The mass polarization in the lowest ³Pᵉ level of Fe²²⁺, from bounds on energies

Fe²²⁺ has four electrons around a clamped point nucleus of charge Z = 26. In the continuum, H = Σᵢ(pᵢ²/2 − 26/rᵢ) + Σᵢ<ⱼ 1/rᵢⱼ hartree. The sector ³Pᵉ has spin 1, L = 1 and even parity, with multiplets at E₁ ≤ E₂ ≤ …. Enclose the mean of A = Σᵢ<ⱼ pᵢ·pⱼ in the exact state at E₁.

Bounds, including those on the percentage change in the shift, are rounded outwards (lower ones down, upper ones up). Widths and that change come from the printed bounds.

Let E(s) be the lowest ³Pᵉ level of H + sA. Using the exact state as a trial function for it gives E(s) ≤ E₁ + s⟨A⟩. So an upper bound on E₁ and a lower bound on E(s) confine ⟨A⟩, from below if s > 0 and from above if s < 0. With 320 Gaussians exp(−Σ aᵢⱼ rᵢ·rⱼ) times one component of u × v, with u and v linear in the rᵢ, projected on ³Pᵉ, E₁ ≤ −801.34652. That state has ⟨A⟩ = −83.14, which isn't a bound. A separate calculation gives E₁ ≥ −801.349 and E₂ ≥ −762.531.

With T the kinetic energy, (Σpᵢ)² ≥ 0 gives A ≥ −T, and Σ(pᵢ − pⱼ)² ≥ 0 gives A ≤ 3T. The virial theorem has ⟨T⟩ = −E₁, so for free −801.349 ≤ ⟨A⟩ ≤ 2404.047.

Temple's inequality for H + sA needs a lower bound ρ on its second level. The kinetic energy T + sA is at least (1 − s)T for s > 0, and (1 − 3|s|)T for s < 0. By dilation, −762.531 divided by the same factor will do. It sinks to −801.34652 at s = 0.048 and s = −0.016, which limits the steps. We reoptimize the Gaussians for each s, and use the form of the inequality that weights the residual by inverse kinetic energy, in ball arithmetic. The sixth column is the width of E(s)'s enclosure divided by the size of s.
s | ρ | E(s) ≤ | E(s) ≥ | ⟨A⟩ | width per step | seconds
−0.005 | −774.144 | −800.94013 | −800.94514 | ≤ −80.27 | 1.0 | 160
−0.002 | −767.134 | −801.18173 | −801.18562 | ≤ −80.45 | 1.9 | 170
−0.0005 | −763.677 | −801.30504 | −801.30860 | ≤ −75.84 | 7.1 | 170
0.0005 | −762.913 | −801.38818 | −801.39166 | ≥ −90.28 | 7.0 | 170
0.002 | −764.060 | −801.51428 | −801.51789 | ≥ −85.69 | 1.8 | 170
0.005 | −766.363 | −801.77148 | −801.77529 | ≥ −85.76 | 0.76 | 170

The best steps are 0.002 and −0.002, so −85.69 ≤ ⟨A⟩ ≤ −80.45, a width of 0.65% of the kinetic energy. At s = 0 the same inequality gives E₁ ≥ −801.35003, a width of only 0.0035. The upper bounds at s = 0 and ±0.005 bend as −370s², so a step costs about 370|s| + 0.0035/|s|. That is least at |s| = 0.0031, where the two sides add up to 4.6, against the actual 5.2.

To first order a nucleus of mass M shifts the level by ⟨(Σpᵢ)²⟩/2M = (−E₁ + ⟨A⟩)/M. With −801.349 ≤ E₁ ≤ −801.34652, the numerator lies in [715.6, 720.9]. In this level, 1s²2p² at large Z, the momenta are proved to be opposed on average, which takes 10.03 to 10.70% from the shift that reduced masses alone would give.